Bounds from concavity in the depleted Kondo model on the sawtooth chain at n = 1

Spin-½ electrons move on an infinite one-dimensional lattice with sites A and B in each cell. Each site i of kind A also has a localized spin ½, labelled i′. Each cell's bonds, with the far end's cell offset in brackets, are of two types:
  α (base): A–A(1), with t = 1
  β (teeth): A–B, B–A(1), with t = 1.4
Coordination numbers are 4 for A, and 2 for B.

  H = −Σ_bonds t T_ij + Σ_sites J_K S_i·S_i′,

with T_ij = Σ_σ (c†_iσ c_jσ + h.c.), n_i = n_i↑ + n_i↓ and S_i the spin at i. Here J_K = −8 on A; J_K = 0 on B. There is n = 1 electron per site, and e is the ground-state energy per site. Let x = −8 be the value of J_K where it is not zero. What do energy bounds at other values of x prove about w = ⟨∂H/∂x⟩ per site, in any ground state at x = −8?

Bounds on e and w are rounded outwards (lower ones down, upper ones up). Gaps come from the printed numbers.

Here w = 0.5⟨S_i·S_i′ on A⟩, averaged over equivalent terms. The ground state at x = −8 is a trial state at any other x, so e(x) ≤ e(−8) + (x + 8)w. A lower bound at a larger x therefore limits w from below, and one at a smaller x from above.

Lower bounds come from Anderson's argument. In a symmetry-averaged state equivalent terms have equal means, so one cell of H − μ Σ n_i has the same mean as any cluster operator h with the same total coefficient for each type of term. That mean is at least the lowest level of h over all particle numbers. The coefficients are optimized on the sites A0 B0 A1, and then on A0 B0 A1 B1 A2, there with T_ij and S_i·S_j allowed on further pairs, in 0.7 s a point. Sites are named by position, so B1 is site B of cell 1. Upper bounds are from matrix-product states of bond dimension up to 56. The gap between the two is given relative to the energy that the upper bound gains over uncorrelated sites, filled at random so as to minimize just the on-site terms.

At x = −8, with sites numbered from 1 as listed, the coefficients on three sites, at μ = 1.518, round to
  h = −T_13 − 2.8(T_12 + T_23)/2 − 8(S_1·S_1′ + S_3·S_3′)/2 − 1.518(n_1 + n_3)/2 − 1.518 n_2.
With 0, 1, 2, … electrons the lowest levels are about 0.00, −4.21, −7.72, −8.191, −8.190, −7.31, −6.07. The proved minimum gives e ≥ [−8.1908 + 1.518 × 2]/2 ≥ −2.578.

At x = −16, the coefficients on three sites, at μ = 1.266, round to
  h = −T_13 − 2.8(T_12 + T_23)/2 − 16(S_1·S_1′ + S_3·S_3′)/2 − 1.266(n_1 + n_3)/2 − 1.266 n_2.
The levels are about 0.00, −4.76, −8.33, −9.123, −9.123, −7.43, −5.06. The proved minimum gives e ≥ [−9.1232 + 1.266 × 2]/2 ≥ −3.296.

The table's other lower bounds, including all those on 5 sites, come from separate certificates that are not shown. Unless stated otherwise, what follows uses the better lower bound in each row.
x | lower bound, 3 sites | lower bound, 5 sites | upper bound | uncorrelated sites | gap
−32 | −4.926 | −4.689 | – | – | –
−24 | −4.086 | −3.845 | – | – | –
−16 | −3.296 | −3.072 | −2.985 | −2.000 | 8.8%
−12 | −2.926 | −2.723 | – | – | –
−8 | −2.578 | −2.410 | −2.340 | −1.000 | 5.2%
−6 | −2.414 | −2.270 | – | – | –
−4 | −2.259 | −2.146 | −2.100 | −0.500 | 2.9%
−2 | −2.113 | −2.043 | – | – | –
0 | −1.987 | −1.985 | – | – | –

The chords from x = −8 are:
  to −32: w ≤ (−2.340 + 4.689)/24 ≤ 0.098
  to −24: w ≤ (−2.340 + 3.845)/16 ≤ 0.095
  to −16: w ≤ (−2.340 + 3.072)/8 ≤ 0.092
  to −12: w ≤ (−2.340 + 2.723)/4 ≤ 0.096
  to −6: w ≥ (−2.270 + 2.340)/2 ≥ 0.035
  to −4: w ≥ (−2.146 + 2.340)/4 ≥ 0.048
  to −2: w ≥ (−2.043 + 2.340)/6 ≥ 0.049
  to 0: w ≥ (−1.985 + 2.340)/8 ≥ 0.044
So 0.049 ≤ w ≤ 0.092, from x = −2 and −16. The trial state has 0.069 (uncertified). With three sites the range is 0.044 to 0.108. The short chord to −6 is not the best, and over so small a step the gap 0.07 amounts to 0.035 in w.

At x = −16 the best chords go to −8 and −32: w ≥ (−2.410 + 2.985)/8 ≥ 0.071 and w ≤ (−2.985 + 4.689)/16 ≤ 0.107, against 0.090 in the trial state.
At x = −4 the best chords go to 0 and −8: w ≥ (−1.985 + 2.100)/4 ≥ 0.028 and w ≤ (−2.100 + 2.410)/4 ≤ 0.078, against 0.049 in the trial state.
These two ranges overlap, so they do not prove that w changes at all. Concavity also fills in the table: e(−7) is at least the average of −2.410 and −2.270, so at least −2.340, and at most −2.340 + 1 × (0.092) ≤ −2.248.